Density-matrix bounds for HPO⁺ as the P–O bond stretches, (7e, 6o)

The model geometry is Cs, with these bond lengths in Å: P–O 1.48; P–H 1.48. Angle: H–P–O 106°. From there P–O is set to r = 1.3, 1.48, 1.8, 2.1, 2.5 and 3 Å, the pieces moving rigidly. At each point H is the Coulomb Hamiltonian of 7 electrons in the 6 natural orbitals of a ²A′ CASSCF/def2-SVP solution, with 8 inner orbitals (7 a′, 1 a″) kept full. This finite model is defined by its integrals in double precision, and its lower bounds say nothing about the continuum.

Orbitals at 1.48 Å (Cs labels; main atomic weights):
1 (a′): σ(P–O); O 2p 69%, P 3p 19%
2 (a′): in-plane π(P–O); O 2p 46%, P 3p 36%
3 (a″): π(P–O); O 2p 73%, P 3p 25%
4 (a′): in-plane π*(P–O); O 2p 51%, P 3p 24%
5 (a″): π*(P–O); P 3p 67%, O 2p 25%
6 (a′): σ*(P–O); P 3p 45%, O 2p 16%, non-valence 17%

E(r) is H's lowest doublet eigenvalue, in millihartree (mEh) from −415.601 hartree. The correlation energy will mean its depth below Φ, the high-spin determinant of these orbitals with most weight in that state. How do the lower bounds hold up along this path, and what do they prove about its shape?

Energy bounds are rounded outwards (lower ones down, upper ones up). The gaps and percentages that follow come from the printed numbers.

⟨H⟩ is linear in the one- and two-electron density matrices (the moments), so its minimum under conditions that every state obeys is a lower bound, here certified in interval arithmetic. The minimizing moments are called the optimum. With annihilators a, occupations n = a†a and their total N, ⟨B†B⟩ ≥ 0 for any linear combination B of monomials aa (D), a†a† (Q) or a†a (G). For aaa (T1) or a†aa (T2), the three-electron terms cancel in ⟨B†B + BB†⟩ ≥ 0. With S_z = S = 1/2, the sum rules are ⟨X(N↑ − 4)⟩ = ⟨X(N↓ − 3)⟩ = ⟨XS₊⟩ = 0 for X = 1 or a†a.

Full CI gives the trial state Ψ (²A′), which is numerically exact, so the gaps below are the lower bounds' own slack.
r | natural occupations | weight of Φ | correlation energy | E ≤
1.3 Å | 1.98 1.98 1.95 1.02 0.05 0.02 | 0.96 | 76.6 | −43.988
1.48 Å | 1.97 1.97 1.92 1.03 0.08 0.03 | 0.93 | 103 | −102.934
1.8 Å | 1.98 1.94 1.90 1.02 0.10 0.06 | 0.91 | 107 | −65.888
2.1 Å | 1.98 1.88 1.83 1.00 0.19 0.12 | 0.83 | 132 | −13.54
2.5 Å | 1.97 1.87 1.46 1.00 0.55 0.15 | 0.55 | 212 | 28.59
3 Å | 2.00 1.95 1.06 1.00 0.94 0.05 | 0.39 | 261 | 41.134
At 2.5 Å and 3 Å, Φ is a poor reference. It may lie well above the Hartree–Fock determinant, which would make the relative gaps there look smaller.

Lower bounds, with each gap as a share of the correlation energy:
r | DQ | DQG | DQG+T1 | DQG+T1+T2
1.3 Å | −307 (343%) | −46.63 (3.4%) | −45.533 (2.0%) | −44.125 (0.18%)
1.48 Å | −491 (377%) | −107.91 (4.8%) | −106.14 (3.1%) | −103.340 (0.39%)
1.8 Å | −689 (582%) | −74.83 (8.4%) | −71.10 (4.9%) | −66.863 (0.91%)
2.1 Å | −848 (632%) | −28.62 (11%) | −22.75 (7.0%) | −15.91 (1.8%)
2.5 Å | −1047 (507%) | 9.10 (9.2%) | 14.41 (6.7%) | 24.57 (1.9%)
3 Å | −1136 (451%) | 36.59 (1.7%) | 40.512 (0.24%) | 41.091 (0.016%)
mean seconds | 0.2 | 0.3 | 0.5 | 2.9

Next is the DQG optimum, uncertified. An eigenvalue is the least value of a condition's mean square over B with coefficients of norm 1 (– if above −10⁻⁵). At 2.5 Å another doublet is so close that the optimum may resemble a mixture of states.
r | DQG gap | largest difference from Ψ's occupations | T1 eigenvalue | T2 eigenvalue | gap closed by T1
1.3 Å | 2.642 | 0.0046 | −0.0015 | −0.0026 | 42%
1.48 Å | 4.976 | 0.010 | −0.0032 | −0.0058 | 36%
1.8 Å | 8.942 | 0.023 | −0.012 | −0.019 | 42%
2.1 Å | 15.08 | 0.048 | −0.021 | −0.027 | 39%
2.5 Å | 19.49 | 0.13 | −0.026 | −0.046 | 27%
3 Å | 4.544 | 0.031 | −0.024 | −0.031 | 86%

At 1.48 Å, Ψ has the leading weights |222100⟩ 0.933, |211210⟩ 0.023, |220120⟩ 0.018 (digits are occupations of that point's natural orbitals, in order). The DQG optimum violates T2, for example on orbitals 1 [σ(P–O)], 5 [π*(P–O)] and 6 [σ*(P–O)]. Take B₁ = a†₅↑a₆↓a₁↑ and B₂ = a†₅↓a₆↓a₁↓ (braces are anticommutators).
rounded mean of | Ψ | DQG
{B₁†, B₁} = n₁↑(1−n₅↑)n₆↓ + (1−n₁↑)n₅↑(1−n₆↓) = n₅↑ − n₁↑n₅↑ + n₁↑n₆↓ − n₅↑n₆↓ | 0.0064 | 0.0040
{B₂†, B₂} = n₁↓(1−n₅↓)n₆↓ + (1−n₁↓)n₅↓(1−n₆↓) | 0.0020 | 0.0000
{B₁†, B₂} = −[n₆↓ + (1−n₆↓)]a†₁↑a†₅↓a₅↑a₁↓ = −a†₁↑a†₅↓a₅↑a₁↓ | −0.0015 | −0.0029
In the last column B₂ has a mean square of about zero, which by Cauchy–Schwarz leaves no room for such a cross term. For B = B₁ + 2B₂, ⟨B†B + BB†⟩ = 0.0040 + 4×0.0000 − 4×0.0029 = −0.0076, against 0.0084 in Ψ. Alone, this 2×2 block gives E ≥ −107.88, closing 0.6% of the gap.

That optimum also violates T1, for example on orbitals 1 [σ(P–O)], 2 [in-plane π(P–O)] and 6 [σ*(P–O)]. For B = a₆↑a₂↓a₁↑, {B†, B} = n₁↑n₂↓n₆↑ + (1−n₁↑)(1−n₂↓)(1−n₆↑) = 1 − n₁↑ − n₂↓ − n₆↑ + n₁↑n₂↓ + n₁↑n₆↑ + n₂↓n₆↑ has the mean 0.0016 in Ψ, but −0.0013 in that optimum. Alone, this inequality gives E ≥ −107.89, closing 0.4% of the gap.

At 2.5 Å, where the DQG gap is largest in mEh, Ψ has the leading weights |222100⟩ 0.555, |221110⟩ 0.178, |220120⟩ 0.137. The DQG optimum violates T1, for example on orbitals 2 [σ(P–O)] and 6 [σ*(P–O)]. For B = a₆↓a₂↓a₂↑, {B†, B} = n₂↑n₂↓n₆↓ + (1−n₂↑)(1−n₂↓)(1−n₆↓) = 1 − n₂↑ − n₂↓ − n₆↓ + n₂↑n₂↓ + n₂↑n₆↓ + n₂↓n₆↓ has the mean 0.010 in Ψ, but −0.009 in that optimum. Alone, this inequality gives E ≥ 9.27, closing 0.9% of the gap.

That optimum also violates T2, for example on orbitals 2 [σ(P–O)], 4 [O 2p] and 6 [σ*(P–O)]. For B = a†₄↓a₆↑a₂↑, {B†, B} = n₂↑(1−n₄↓)n₆↑ + (1−n₂↑)n₄↓(1−n₆↑) = n₄↓ − n₂↑n₄↓ + n₂↑n₆↑ − n₄↓n₆↑ has the mean 0.011 in Ψ, but −0.008 in that optimum. Alone, this inequality gains next to nothing.

At 3 Å, Ψ has the leading weights |222100⟩ 0.393, |220120⟩ 0.339, |221110⟩ 0.241. The DQG optimum violates T1, for example on orbitals 2 [on P], 3 [π(P–O)], 5 [π*(P–O)] and 6 [P 3p]. Take B₁ = a₆↑a₃↓a₂↑ and B₂ = a₆↑a₅↑a₂↓.
rounded mean of | Ψ | DQG
{B₁†, B₁} = n₂↑n₃↓n₆↑ + (1−n₂↑)(1−n₃↓)(1−n₆↑) = 1 − n₂↑ − n₃↓ − n₆↑ + n₂↑n₃↓ + n₂↑n₆↑ + n₃↓n₆↑ | 0.001 | 0.002
{B₂†, B₂} = n₂↓n₅↑n₆↑ + (1−n₂↓)(1−n₅↑)(1−n₆↑) | 0.000 | −0.003
{B₁†, B₂} = [n₆↑ + (1−n₆↑)]a†₂↑a†₃↓a₅↑a₂↓ = a†₂↑a†₃↓a₅↑a₂↓ | 0.000 | −0.009
The last column's −0.003 for B₂ is already impossible, and the cross term makes it worse. For B = B₁ + B₂, ⟨B†B + BB†⟩ = 0.002 − 0.003 − 2×0.009 = −0.019, against 0.001 in Ψ. Alone, this 2×2 block, the better of two tried, gives E ≥ 36.90, closing 6.8% of the gap.

One point's lower bound and another's upper bound enclose E(3 Å) − E(1.48 Å), which the trial energies put at 144.068.
conditions | at least | at most | width over that
DQG | 36.59 − (−102.934) = 139.524 | 41.134 − (−107.91) = 149.044 | 6.6%
DQG+T1 | 40.512 − (−102.934) = 143.446 | 41.134 − (−106.14) = 147.274 | 2.7%
DQG+T1+T2 | 41.091 − (−102.934) = 144.025 | 41.134 − (−103.340) = 144.474 | 0.31%
DQG proves that 1.48 Å is the lowest of these points in this orbital space, whereas DQ cannot rule out 1.3 Å, 1.8 Å, 2.1 Å, 2.5 Å or 3 Å.